Order of two Bloch levels at L in a face-centred cubic lattice with space group Fd3̄m

A particle in the infinite continuum has H = −∇² + V, with

V = −0.4 C₁ + 0.2 C₂
C₁ = cos(2x + 2y) − cos(2x − 2y) + cyclic
C₂ = cos(3x + 3y + z) − cos(3x + 3y − z) + cos(3x − 3y + z) + cos(3x − 3y − z) + cyclic

Lengths are in units of a/2π and energies of (2πħ/a)²/2m, for a cube of side a. Reciprocal vectors G = (h, j, l) have integer entries that are all even or all odd, and |G|² = h² + j² + l².

At Bloch vector k = (1/2, 1/2, 1/2), sector A is even under (x, y, z) → (z, y, x) and (−x, −z, −y). Sector B is even under (z, y, x), and odd under (−y, −x, −z). Bound their lowest levels, E_A and E_B, and Δ = E_B − E_A. “+ cyclic” adds the two images, under x → y → z → x, of all the terms before it in its sum.

Bounds are rounded outwards (lower ones down, upper ones up), and each term in a sum's upper bound is rounded up. Percentages and bounds on Δ come from the printed numbers.

Term by term V ≥ −(0.4×6 + 0.2×12) = −4.8, and subdividing the cell proves V ≥ v = −1.25.

Sector A has symmetrized waves of kinetic energy 0.75, 2.75, 4.75, …, of which nine are needed.

function | kinetic energy t | mean square
f₁ = cos(x/2 + y/2 + z/2) | 0.75 | 1/2
f₂ = cos(3x/2 + 3y/2 − z/2) + cyclic | 4.75 | 3/2
f₃ = cos(5x/2 − 3y/2 + z/2) + cos(5x/2 + y/2 − 3z/2) + cyclic | 8.75 | 3
f₄ = cos(5x/2 + 5y/2 + z/2) + cyclic | 12.75 | 3/2
f₅ = cos(5x/2 + 5y/2 − 3z/2) + cyclic | 14.75 | 3/2
f₆ = cos(7x/2 − 5y/2 − z/2) + cos(7x/2 − y/2 − 5z/2) + cyclic | 18.75 | 3
f₇ = cos(7x/2 − 5y/2 + 3z/2) + cos(7x/2 + 3y/2 − 5z/2) + cyclic | 20.75 | 3
f₈ = cos(7x/2 + 7y/2 − z/2) + cyclic | 24.75 | 3/2
f₉ = cos(7x/2 + 7y/2 + 3z/2) + cyclic | 26.75 | 3/2

C₁f₁ = (1/2) f₂ − (1/2) f₃ + (1/2) f₄
C₂f₁ = (1/2) f₄ − (1/2) f₅ + (1/2) f₆ + (1/2) f₇ − (1/2) f₈ + (1/2) f₉
Vf₁ = −0.2 f₂ + 0.2 f₃ − 0.1 f₄ − 0.1 f₅ + 0.1 f₆ + 0.1 f₇ − 0.1 f₈ + 0.1 f₉

So f₁ has energy θ = 0.75, and squared couplings (after normalization) w₂ = 0.2²×3 = 0.12, w₃ = 0.2²×6 = 0.24, w₄ = 0.1²×3 = 0.03, w₅ = 0.1²×3 = 0.03, w₆ = 0.1²×6 = 0.06, w₇ = 0.1²×6 = 0.06, w₈ = 0.1²×3 = 0.03 and w₉ = 0.1²×3 = 0.03. W = V − v is nonnegative with mean 1.25 in f₁, so Cauchy–Schwarz gives W ≥ |Wf₁⟩⟨Wf₁|/⟨f₁, Wf₁⟩ (Aronszajn). This rank-one term lifts the lowest level of −∇² + v from −0.5 to at least E, for any E between that and the next level, 1.5, at which Σ w/(t + v − E) ≤ 1.25²/(E + 0.5) − 1.25. At E = 0.664 the left side is 0.12/2.836 + 0.24/6.836 + 0.03/10.836 + 0.03/12.836 + 0.06/16.836 + 0.06/18.836 + 0.03/22.836 + 0.03/24.836 ≤ 0.0424 + 0.0352 + 0.0028 + 0.0024 + 0.0036 + 0.0032 + 0.0014 + 0.0013 = 0.0923 and the right is at least 0.0923, so E_A ≥ 0.664. V averages 0.3 in f₂, so f₁ + u f₂ has energy (0.75 − 1.2 u + 15.15 u²)/(1 + 3 u²), and u = 0.046 gives E_A ≤ 0.723.

Sector B starts at t = 0.75, 2.75, 4.75, …, of which nine are needed.

function | t | mean square
g₁ = sin(x/2 + y/2 + z/2) | 0.75 | 1/2
g₂ = sin(3x/2 + 3y/2 − z/2) + cyclic | 4.75 | 3/2
g₃ = sin(5x/2 − 3y/2 + z/2) + sin(5x/2 + y/2 − 3z/2) + cyclic | 8.75 | 3
g₄ = sin(5x/2 + 5y/2 + z/2) + cyclic | 12.75 | 3/2
g₅ = sin(5x/2 + 5y/2 − 3z/2) + cyclic | 14.75 | 3/2
g₆ = sin(7x/2 − 5y/2 − z/2) + sin(7x/2 − y/2 − 5z/2) + cyclic | 18.75 | 3
g₇ = sin(7x/2 − 5y/2 + 3z/2) + sin(7x/2 + 3y/2 − 5z/2) + cyclic | 20.75 | 3
g₈ = sin(7x/2 + 7y/2 − z/2) + cyclic | 24.75 | 3/2
g₉ = sin(7x/2 + 7y/2 + 3z/2) + cyclic | 26.75 | 3/2

C₁g₁ = −(1/2) g₂ − (1/2) g₃ + (1/2) g₄
C₂g₁ = −(1/2) g₄ + (1/2) g₅ + (1/2) g₆ + (1/2) g₇ − (1/2) g₈ + (1/2) g₉
Vg₁ = 0.2 g₂ + 0.2 g₃ − 0.3 g₄ + 0.1 g₅ + 0.1 g₆ + 0.1 g₇ − 0.1 g₈ + 0.1 g₉

Here θ = 0.75, and w₂ = 0.2²×3 = 0.12, w₃ = 0.2²×6 = 0.24, w₄ = 0.3²×3 = 0.27, w₅ = 0.1²×3 = 0.03, w₆ = 0.1²×6 = 0.06, w₇ = 0.1²×6 = 0.06, w₈ = 0.1²×3 = 0.03 and w₉ = 0.1²×3 = 0.03. Now W has mean 1.25, and E = 0.64 lies between −0.5 and 1.5. The sum is 0.12/2.86 + 0.24/6.86 + 0.27/10.86 + 0.03/12.86 + 0.06/16.86 + 0.06/18.86 + 0.03/22.86 + 0.03/24.86 ≤ 0.042 + 0.035 + 0.025 + 0.003 + 0.004 + 0.004 + 0.002 + 0.002 = 0.117, against 1.25²/1.14 − 1.25 ≥ 0.12, so E_B ≥ 0.64. V averages 0.5 in g₂, so g₁ + u g₂ has energy (0.75 + 1.2 u + 15.75 u²)/(1 + 3 u²), and u = −0.044 gives E_B ≤ 0.73.

So far −0.083 ≤ Δ ≤ 0.066, which leaves the order open. Now let P project on a sector's n functions of least kinetic energy, listed above or not. Ritz's upper bound ignores the rest. Schur's lower bound keeps the couplings to them, but lowers V to −1.25 among them. Aronszajn's lowers W = V + 1.25 ≥ 0 to WP(PWP)⁻¹PW, and also bounds the second level, which Temple's inequality needs.

sector | n | Ritz (upper) | Schur | Aronszajn | Temple | (upper − best lower)/splitting | time
A | 1 | 0.750 | 0.658 | 0.664 | −0.051 | 687% | 5 ms
A | 3 | 0.723 | 0.674 | 0.676 | 0.509 | 376% | 5 ms
A | 7 | 0.696 | 0.680 | 0.681 | 0.589 | 120% | 6 ms
A | 16 | 0.6849 | 0.6821 | 0.6822 | 0.6576 | 22% | 7 ms
A | 39 | 0.6823239 | 0.6823142 | 0.6823143 | 0.6821256 | 0.077% | 11 ms
A | 86 | 0.68231469 | 0.68231462 | 0.68231462 | 0.68231271 | 0.00056% | 26 ms
B | 1 | 0.75 | 0.63 | 0.64 | −0.38 | 879% | 5 ms
B | 3 | 0.724 | 0.657 | 0.661 | 0.434 | 504% | 5 ms
B | 7 | 0.699 | 0.665 | 0.666 | 0.517 | 264% | 6 ms
B | 16 | 0.6720 | 0.6696 | 0.6696 | 0.6488 | 19% | 7 ms
B | 39 | 0.669819 | 0.669803 | 0.669803 | 0.669504 | 0.13% | 11 ms
B | 86 | 0.66980407 | 0.66980401 | 0.66980401 | 0.66980226 | 0.00048% | 26 ms

Hence −0.01251068 ≤ Δ ≤ −0.01251055, and B is lower. Among all the levels at this k (uncertified), E_A is band 2 and E_B is band 1.

First-order perturbation theory gives Δ = 0, missing the splitting. Second order gives 0.75 − 0.12/4 − 0.24/8 − 0.03/12 − 0.03/14 − 0.06/18 − 0.06/20 − 0.03/24 − 0.03/26 ≈ 0.67662 for A, which is provably too low, by about 46% of |Δ|. For B it gives 0.75 − 0.12/4 − 0.24/8 − 0.27/12 − 0.03/14 − 0.06/18 − 0.06/20 − 0.03/24 − 0.03/26 ≈ 0.65662, which is provably too low, by about 105% of |Δ|.

Against E_A ≈ 0.68231, at n = 7 the Ritz value, 0.69527, is 0.01296 too high and the Schur bound, 0.68089, is 0.00142 too low. The omitted part of the state has mean kinetic energy 18 and mean potential 0.5 (uncertified), where the bound assumes −1.25. Giving every omitted function the least of their kinetic energies, 12.75, makes the Schur bound 0.67272, which multiplies its error by 6.8. Using the floor −4.8 instead makes the Schur bound 0.67659, which multiplies its error by 4.0.